Two-sided bounds on the π ionization energies of 3-cyanopyridine

3-Cyanopyridine, C₆H₄N₂, is the planar ring N–CH–C(CN)–CH–CH–CH, numbered 1 to 6 in that order, with C7–N8 on C3. The ring atoms lie on a circle in the yz plane, with z pointing from its centre to N1 and numbers increasing from +z towards +y, and outside bonds are radial. It has N1–C2 = 1.33, C2–C3 = 1.41, C3–C4 = 1.41, C4–C5 = 1.39, C5–C6 = 1.40, C6–N1 = 1.33, C3–C7 = 1.44, C7–N8 = 1.16 and C–H = 1.09 Å. Ĥ is the Coulomb Hamiltonian of 8 π electrons (46 more are frozen) in 8 orbitals: π₁² π₂² π₃² π₄² of Hartree–Fock (RHF) in cc-pVDZ, and the 4 virtual π combinations closest to the STO-3G space. Its rounded integrals define a finite-basis problem, not the continuum one. Energies are in eV, with totals counted from E(RHF) = −338.450 Eh. The Fock levels are π₁ −15.74, π₂ −13.60 (37% on C7), π₃ −11.00 (34% on C4), π₄ −9.99 (26% on C3), π₅ 4.09 (29% on C6), π₆ 5.18 (32% on C2), π₇ 9.11 (30% on C7) and π₈ 12.30 (23% on C3). Percentages are uncertified weights of orbitals on atoms and, below, of vectors in excitations i → a of the RHF determinant (only the largest are listed).

ψ is the lowest of 1764 ¹A′ states (in Cs). Bound the vertical ionization energies I₁ ≤ I₂ ≤ …, counted within each symmetry, to ²A″ states of C₆H₄N₂⁺ in the same orbitals, with trial spaces of up to n + 1 holes and n particles (1h, 2h1p, …) and sharp floors under higher levels. Bounds are rounded outwards. Widths are taken from the printed bounds; other table entries, intermediate steps and diagnostics use unrounded values.

As exceptions, the intervals for I + ε and comparisons between bounds come from the printed numbers. In the tables, the Ritz value θ₁ is an upper bound, and so is rounded up.

A converged Temple bound fixes ψ's energy at −2.6226. Counted from there, Ritz values θ_j are upper bounds on I_j. Let W be the Gram matrix of their residuals, with W₁₁ = σ₁². Let β_m be level m + 1, rounded down after an untimed diagonalization and proved by a Cholesky factorization, so that I_(m+1) ≥ β_m. If θ_m < β_m, the eigenvalues of the m×m matrix θ_j δ_jk − W_jk/√((β_m − θ_j)(β_m − θ_k)) are lower bounds on I₁ to I_m (Lehmann; Temple for m = 1).

²A″ has 2352 states, beginning with 88% π₄ hole, 86% π₃ hole, 73% π₂ hole and 63% π₁ hole, and β₁ = 10.85, β₂ = 13.14 and β₃ = 14.34. The bare π₄ hole has θ = 9.993 + 2.623, and 22% of its variance is from 2h1p terms; its largest part is 7.0% π₃² π₄ → π₆². At 3h2p, θ₁ = 10.210, θ₂ = 11.049, W₁₁ = 6.732, W₂₂ = 7.439 and |W₁₂| = 0.08053. Temple gives I₁ ≥ 10.210 − 6.732/(10.85 − 10.210) ≈ −0.31. For m = 2 the diagonal is 10.210 − 6.732/2.930 = 7.91 and 11.049 − 7.439/2.091 = 7.49, and the coupling 0.08053/√(2.930×2.091) = 0.0325, so I₁ ≥ 7.48 and I₂ ≥ 7.91.
space | size | ms | θ₁ | σ₁ | I₁ ≥ (m = 1) | I₁ ≥ (m = 2) | I₁ ≥ (m = 3) | I₂ without β₁ | I₃ without β₂
1h | 4 | 18 | 12.62 | 7.38 | – | – | – | ≤ 13.62 | ≤ 16.23
2h1p | 68 | 18 | 11.81 | 6.49 | – | −74.56 | – | [−19.82, 12.66] | ≤ 14.98
3h2p | 412 | 31 | 10.21 | 2.59 | −0.31 | 7.48 | 3.80 | [8.57, 11.05] | [8.79, 13.43]
4h3p | 1176 | 200 | 10.12 | 1.81 | 5.67 | 9.02 | 9.32 | [9.92, 10.94] | [10.29, 13.23]
5h4p | 1940 | 1300 | 10.044 | 0.423 | 9.822 | 9.985 | 10.001 | [10.796, 10.859] | [12.95, 13.16]
6h5p | 2284 | 2200 | 10.042 | 0.215 | 9.984 | 10.026 | 10.030 | [10.840, 10.856] | [13.110, 13.150]
At 4h3p, m = 3 is 5.6 times as tight as Temple.

The best bounds, including those from β, compare with Koopmans' theorem (ε is the Fock level, as rounded) as follows, for the distinct tabulated levels enclosed to within 2 eV:
state | largest part | I | width/I | Koopmans' −ε | I + ε
1 ²A″ | 88% π₄ hole | [10.030, 10.042] | 0.12% | 9.99 | [0.040, 0.052]
2 ²A″ | 86% π₃ hole | [10.85, 10.856] | 0.055% | 11.00 | [−0.150, −0.144]
3 ²A″ | 73% π₂ hole | [13.14, 13.150] | 0.076% | 13.60 | [−0.460, −0.450]